Raising a lower bound with batches of operators: 7 electrons in 5 orbitals of the radical O[N]F

The radical FHNO (SMILES O[N]F). Bond lengths in Å: O–N 1.32. We keep 7 electrons in 5 delocalized ROHF/def2-SVP orbitals of the doublet, named by their main parts, and freeze the other 18. Filled in the mean field: 1 = σ(O–N) + sp(N), 2 = σ(O–N) − sp(N), 3 = p(O). Half filled: 4 = p(N). Empty: 5 = σ*(O–N).

Let a_p and b_p remove an up and a down electron from orbital p, and E_pq = a_p†a_q + b_p†b_q. Then H = Σ h_pq E_pq + ½ Σ (pq|rs) (E_pq E_rs − δ_qr E_ps) is defined by these rounded integrals, with h_pq = h_qp and (pq|rs) = (qp|rs) = (rs|pq). Any others are set to zero. That can drop small repulsion integrals. With that and the rounding, this H is only a model of the active space. Energies are in millihartree.
h11 = −4702, h22 = −3732, h33 = −3622, h44 = −3511, h55 = −3534, h12 = −182, h15 = 117, h25 = −121, h34 = −116
(11|11) = 791, (11|22) = 560, (11|33) = 585, (11|44) = 581, (11|55) = 732, (22|22) = 702, (22|33) = 393, (22|44) = 603, (22|55) = 563, (33|33) = 705, (33|44) = 426, (33|55) = 587, (44|44) = 658, (44|55) = 581, (55|55) = 739
(12|12) = 93, (13|13) = 49, (14|14) = 55, (15|15) = 166, (23|23) = 13, (24|24) = 69, (25|25) = 82, (34|34) = 78, (35|35) = 29, (45|45) = 37
(11|12) = 80, (11|15) = −33, (11|25) = 56, (11|34) = 14, (22|12) = −73, (22|15) = −63, (22|25) = −71, (22|34) = 74, (33|12) = 105, (33|15) = 102, (33|25) = 101, (33|34) = −107, (44|12) = −43, (44|15) = −105, (44|25) = −38, (44|34) = 85, (55|12) = 72, (55|15) = −18, (55|25) = 39, (55|34) = 2
(12|15) = 61, (12|25) = 56, (12|34) = −50, (13|14) = 25, (13|23) = 14, (13|24) = −25, (13|35) = 19, (13|45) = −30, (14|23) = −11, (14|24) = −45, (14|35) = −17, (14|45) = −34, (15|25) = 69, (15|34) = −84, (23|24) = 13, (23|35) = 15, (23|45) = −4, (24|45) = 16, (25|34) = −49, (35|45) = 2

E₀ is the lowest energy of this finite-basis H for 7 electrons with total spin 1/2. ⟨H⟩ is linear in the moments γ_pq = ⟨E_pq⟩ and Γ(pq|rs) = ⟨E_pq E_rs⟩ − δ_qr γ_ps, the spin-free one- and two-electron reduced density matrices (RDMs). As H is real, we can take the state to be real, with γ_pq = γ_qp and Γ(pq|rs) = Γ(rs|pq) = Γ(qp|sr). Minimizing ⟨H⟩ over all values of the moments that meet a chosen set of necessary conditions is a semidefinite program, and gives a lower bound (the variational 2-RDM method, or bootstrap).

Our operators are the excitations E_pq, the triplet excitations M_pq = √6 b_p†a_q, the singlet pairs S_pq = b_q a_p + b_p a_q, the triplet pairs T_pq = √6 a_q a_p, the hole pairs S† and T†, and c_p = √2 a_p and c†. The square roots only clear fractions. Averaging a state over all directions of its spin leaves γ and Γ unchanged, so we always do so, for trial states too. Then γ and Γ determine the averages of our operators' products.

The N-representability conditions that we impose are:
- Sum rules, two for the number of electrons and one for the total spin: Σ γ_pp = 7, Σ_r Γ(pq|rr) = 6γ_pq and Σ Γ(pq|qp) = −12.
- Box bounds: 0 ≤ γ_pp ≤ 2, 0 ≤ Γ(pp|qq) ≤ 4, and any other γ is within ±1 and Γ within ±2.
- ⟨A†A⟩ ≥ 0 for each single operator A above.
- The square O†O has ⟨O†O⟩ ≥ 0 for every real combination O of the operators in a chosen basis, so that their moment matrix ⟨A†B⟩ is positive semidefinite. It has a block for each type of operator, and the constant 1 counts as type E. Complete blocks give the P (S, T), Q (S†, T†) and G (E, M) conditions.

This H is small enough to diagonalize, so we do that first. To make a trial state, we take the main kets of the exact lowest state, and optimize and round their amplitudes. This trial state, which we don't normalize, gives an upper bound. In its kets, pq creates the singlet pair a_p†b_q† + a_q†b_p†, pp creates a_p†b_p†, and a lone p creates a_p†.
ψ = 200|11 22 33 4⟩ − 13|22 33 55 4⟩ − 12|11 22 44 3⟩ − 10|11 33 55 4⟩ − 9|11 25 44 3⟩ + 7|12 33 55 4⟩ − 7|15 22 44 3⟩ + 6|14 22 33 5⟩ − 4|11 22 55 4⟩ − 3|11 24 33 5⟩ + 3|15 22 33 4⟩ + 2|13 22 44 5⟩ + |12 44 55 3⟩
Its energy is U ≈ −16597.767, and its correlation energy, counted from its first ket, is 33. The orbitals hold 1.98, 1.99, 1.99, 1.01 and 0.03 electrons. By the gap we mean U minus the lower bound, and by a gain or loss a rise or fall of the lower bound. We also solve with complete blocks beforehand, and use that bound and E₀ to judge our progress and decide when to stop.

We start from the 67 operators that come nearest to annihilating ψ, and add 6 by a quick search that, after each solve, takes the candidate with the highest estimated gain per operator. That gives this basis:
Complete blocks: S†
Block E: all but the constant, E11, E22, E33, E41, E42, E44, E53 and E54
Block M: all but M41, M42, M43, M44, M52, M53 and M54
Block S: S15, S25, S35, S44, S45, S55
Block T: T15, T25, T35, T45
Block T†: all but T45†
Block c: c5
Block c†: c1†, c2†, c3†
The bound is then −16608.61.

For a large molecule, one solve for each operator is too slow, so here we add batches of up to 4. A candidate is an operator or small group that would give its block a negative eigenvalue at the minimizer, and its square is that of the lowest eigenvector. In each round we shortlist up to 80 candidates, by cheap estimates that use ψ. Choices are made before rounding, and ties or very near ties are broken arbitrarily. Gains, losses and computed bounds follow from the rounded gaps, so a very small gain or loss shows as zero. Moments, matrix entries, weights and other diagnostics are each rounded from unrounded values, so they can disagree in the last digits, or show as zero when small. Numbers are computed in floating point unless they are called proved. Proved bounds are rounded outwards, and the windows between them come from the printed numbers, as do percentages. By the minimizer we mean the optimal moments, taken near their analytic centre if they aren't unique.

If a square averages to −v at the minimizer, forcing it up to zero should raise the bound by about kv²/2, where k is its stiffness. A new operator often gains more than that, since it allows other squares too. One extra solve gives the stiffness of every square: 1/k = gᵀ(∇²Φ)⁻¹g, where g is the gradient of that average with respect to the independent moments, and Φ = −μ Σ log det is the interior-point solver's barrier, summed over the blocks and scalar inequalities, at the central path's point with μ = gap/200.

Candidates can overlap, if they push the minimizer the same way. With C_ij = g_iᵀ(∇²Φ)⁻¹g_j, the overlap of two is C_ij/√(C_ii C_jj), and a batch's joint estimate is the maximum of w·v − wᵀCw/2 over weights w ≥ 0. We fill batches in several ways: by violation per operator, by estimate per operator, by whatever adds most to the joint estimate per operator, and by estimate within each of the two most promising blocks, if that gives a full batch that is new. To offset the factors √6, we divide the violations in blocks M, T and T† by 3 before comparing them. We then solve again for each batch and keep the best. The gains of single candidates and pairs are shown only for comparison, and the pairs are mostly those with the lowest and highest overlaps.

The dual solution is a certificate: it writes ⟨H⟩ as the bound plus nonnegative terms, such as weighted squares. A term's slack is its value in ψ, so the slacks add up to the gap and show where the bound, or ψ, falls short. In a tight certificate, an operator's square can therefore have a large weight only if the operator nearly annihilates ψ. A certificate's split into squares isn't unique, so squares that we quote in different places can come from different splits.

Round 1. The gap is 10.84.
Slack in each block or other part of the certificate, leaving out any that rounds to zero: E 2.6, M 1.4, S 1.0, S† 4.1, T† 1.7.
The candidates in any of the batches:
add | lowest eigenvector of the enlarged matrix | eigenvalue −v | eigenvector's square in ψ | k | kv²/2 | gain
E41 | 0.9 E45 − 0.2 E31 − 0.2 E35 − 0.2 E41 + … | −0.037 | 0.021 | 1300 | 0.89 | 2.14
M44 | M15 + 0.2 M34 + 0.1 M11 + 0.1 M44 + … | −0.029 | 0.022 | 2200 | 0.93 | 2.30
M52 | 0.8 M25 + 0.5 M15 − 0.2 M55 − 0.07 M52 + … | −0.025 | 0.0034 | 3500 | 1.1 | 1.43
M53 | 0.6 M35 − 0.4 M14 − 0.4 M31 − 0.04 M53 + … | −0.0044 | 0.0091 | 4200 | 0.04 | 0.10
M54 | 0.8 M14 − 0.4 M24 + 0.2 M31 + 0.08 M54 + … | −0.015 | 0.018 | 3900 | 0.44 | 0.97
S11 | 0.9 S55 + 0.3 S25 + 0.3 S44 + 0.08 S11 + … | −0.020 | 0.024 | 4400 | 0.88 | 0.72
S11, S22 | 0.9 S55 + 0.2 S25 + 0.2 S44 + 0.08 S11 + … | −0.033 | 0.016 | 2900 | 1.6 | 1.25
S12 | 0.9 S55 + 0.3 S44 + 0.3 S25 + 0.06 S12 + … | −0.0065 | 0.029 | 6200 | 0.13 | 0.19
S14 | S45 − 0.2 S14 + 0.2 S35 | −0.012 | 0.033 | 1100 | 0.08 | 0.12
S22 | 0.9 S55 + 0.3 S25 + 0.3 S44 + 0.06 S22 + … | −0.012 | 0.030 | 4400 | 0.32 | 0.36
T45† | 0.8 T14† − 0.4 T13† − 0.3 T35† − 0.1 T45† + … | −0.035 | 0.014 | 1300 | 0.80 | 2.38
Some pairs of them:
one | other | overlap | gain from both
E41 | M44 | 0.91 | 3.28
E41 | S14 | 0.90 | 2.14
M52 | S12 | 0.46 | 1.47
S11, S22 | S14 | −0.13 | 1.40
The batches:
filled by | candidates | sum of estimates | joint estimate | gain
most violated | E41; S11; S14; T45† | 2.65 | 1.8 | 3.62
highest estimates | M52; M44; S11; E41 | 3.80 | 2.1 | 4.72
best joint estimate | M52; M44; S11, S22 | 3.63 | 2.4 | 4.18
block M only | M52; M44; M54; M53 | 2.51 | 1.8 | 3.93
block S only | S11; S22; S12; S14 | 1.41 | 1.1 | 1.90
We keep E41, M44, M52 and S11.

Round 2. The gap is 6.12.
Slack by part: E 1.5, M 0.9, S 0.4, S† 1.8, T† 1.5.
The candidates in any of the batches:
add | eigenvector | −v | in ψ | k | kv²/2 | gain
1 | 0.7 E25 − 0.5 E34 + 0.4 E15 + 0.1 + … | −0.016 | 0.014 | 2100 | 0.27 | 0.60
E11 | 0.7 E25 − 0.5 E34 + 0.4 E15 + 0.07 E11 + … | −0.017 | 0.015 | 1900 | 0.27 | 0.61
E22 | 0.7 E25 − 0.5 E34 + 0.4 E15 + 0.06 E22 + … | −0.016 | 0.014 | 2000 | 0.26 | 0.60
E33 | 0.7 E25 − 0.5 E34 + 0.4 E15 + 0.07 E33 + … | −0.018 | 0.016 | 1900 | 0.31 | 0.69
M43 | M15 − 0.2 M55 − 0.2 M21 + 0.03 M43 + … | −0.0023 | 0.0042 | 50000 | 0.13 | 0.23
S12, S22 | 0.9 S55 + 0.4 S44 + 0.1 S25 + 0.09 S15 + … | −0.017 | 0.010 | 5900 | 0.85 | 0.38
S33 | 0.9 S55 + 0.4 S44 − 0.1 S15 + 0.023 S33 + … | −0.0021 | 0.024 | 8300 | 0.02 | 0.04
S34 | 0.9 S55 + 0.5 S44 − 0.08 S15 − 0.07 S34 + … | −0.0038 | 0.024 | 2600 | 0.02 | 0.04
Some pairs of them:
one | other | overlap | gain from both
1 | E11 | 1.00 | 1.18
1 | E22 | 1.00 | 0.74
1 | S12, S22 | −0.19 | 1.02
S12, S22 | S34 | 0.42 | 0.39
The batches:
filled by | candidates | sum of estimates | joint estimate | gain
most violated | E33; E11; 1; E22 | 1.11 | 0.29 | 2.70
highest estimates | S12, S22; E33; E11 | 1.43 | 1.4 | 1.90
best joint estimate | S12, S22; E11; M43 | 1.25 | 1.5 | 1.25
block S only | S12, S22; S34; S33 | 0.89 | 0.87 | 0.48
We keep the constant, E11, E22 and E33.

Round 3. The gap is 3.42.
Terms with most slack, taking at most one from each block: the square of E15 + 0.68 E25 − 0.47 E34 − 1.04 + … with weight 335 has 0.6; the square of S55 + 0.72 S44 + 0.07 S11 + 0.03 S25 + … with weight 9.4 has 0.41.
The off-diagonal moments that lower the minimizer's energy most, relative to ψ, are Γ(14|45) = 0.066 (0.041 in ψ; coefficient −68 in ⟨H⟩, counting every term with this moment), Γ(15|34) = 0.087 (0.078 in ψ; coefficient −168 in ⟨H⟩) and Γ(15|15) = −0.136 (−0.127 in ψ; coefficient 166 in ⟨H⟩).
The candidates in any of the batches:
add | eigenvector | −v | in ψ | k | kv²/2 | gain
E42 | 0.7 E35 − 0.5 E45 + 0.4 E32 + 0.07 E42 + … | −0.0032 | 0.0015 | 20000 | 0.10 | 0.18
M43 | 0.9 M15 − 0.2 M25 + 0.2 M11 + 0.03 M43 + … | −0.0021 | 0.0020 | 43000 | 0.09 | 0.18
S12 | 0.8 S55 + 0.5 S44 + 0.06 S11 + 0.06 S12 + … | −0.0062 | 0.021 | 11000 | 0.21 | 0.10
S12, S22 | 0.9 S55 + 0.5 S44 + 0.06 S11 + 0.06 S12 + … | −0.014 | 0.012 | 9300 | 0.91 | 0.25
S22 | 0.8 S55 + 0.5 S44 + 0.06 S11 + 0.04 S22 + … | −0.0073 | 0.021 | 10000 | 0.27 | 0.11
S33 | 0.8 S55 + 0.6 S44 + 0.06 S11 + 0.03 S33 + … | −0.0027 | 0.028 | 11000 | 0.04 | 0.04
S34 | 0.8 S55 + 0.6 S44 + 0.05 S11 − 0.05 S34 + … | −0.0021 | 0.025 | 6000 | 0.01 | 0.03
T45† | 0.7 T23† + 0.5 T13† − 0.4 T14† + 0.08 T45† + … | −0.0074 | 0.00032 | 8400 | 0.23 | 0.31
Some pairs of them:
one | other | overlap | gain from both
M43 | S12 | 0.01 | 0.27
S12 | S33 | 0.81 | 0.14
S22 | S33 | 0.75 | 0.16
S34 | T45† | −0.18 | 0.34
The batches:
filled by | candidates | sum of estimates | joint estimate | gain
most violated | S22; S12; E42; S33 | 0.62 | 0.40 | 0.51
highest estimates | S12, S22; T45†; E42 | 1.24 | 1.4 | 0.76
best joint estimate | S12, S22; T45†; M43 | 1.23 | 1.4 | 0.82
block S only | S12, S22; S33; S34 | 0.96 | 0.92 | 0.33
We keep M43, S12, S22 and T45†.

With 12 operators added, the bound is −16600.370 and the gap is 2.603. We stop here, because little is left to gain in this way.

To judge what completing one block would gain, we can add up kv²/2 over the negative eigenvectors that it would have at the last minimizer:
block | lowest eigenvalue | Σ kv²/2 | gain
E | −0.0019 | 0.13 | 0.231
M | −0.0063 | 0.14 | 0.183
S | −0.0036 | 0.11 | 0.078
T | 0.010 | 0 | 0.000
Completing every block, which gives all of P, Q and G, would leave a gap of 2.215. Adding the T1 and T2 conditions as well, ⟨O†O + OO†⟩ ≥ 0 for every cubic O, would leave 0.299.

The sum-of-squares certificate for the conditions that we chose, rounded to rational numbers and verified in exact arithmetic, proves E₀ ≥ −16600.370. These are some of its main squares:
weight | operator | slack
366 | E15 + 0.64 E25 − 0.45 E34 − 1.57 + … | 0.52
193 | S15† − 0.76 S25† − 0.17 S34† − 0.17 S11† + … | 0.02
155 | M15 − 0.47 M25 − 0.16 M22 + 0.13 M11 + … | 0.17
102 | E45 − 0.71 E31 − 0.49 E32 + 0.16 E13 + … | 0.40
72 | S22† + 0.55 S11† + 0.12 S44† + 0.1 S25† + … | 0.01
58 | M25 + 0.12 M34 + 0.1 M11 + 0.08 M55 + … | 0.09
Since E15 puts an electron into the nearly full σ(O–N) + sp(N), it nearly annihilates ψ, and its square averages to only 0.017 there.
The operator S15† − 1.2 S25† puts an electron into the combination of orbitals φ1 − 1.2φ2 (where φ_p is orbital p), which already holds 2.00 electrons. So its square averages to only 0.0011 in ψ, against 0.0063 for S15† alone.
Since M15 puts an electron into the nearly full σ(O–N) + sp(N), it nearly annihilates ψ, and its square averages to only 0.035 there.

With the trial state, we have proved −16600.370 ≤ E₀ ≤ −16597.767, a window of 2.603, or 7.9% of ψ's correlation energy. Our earlier diagonalization gave E₀ ≈ −16597.958, so the lower bound is off by 2.412 and the upper by 0.191.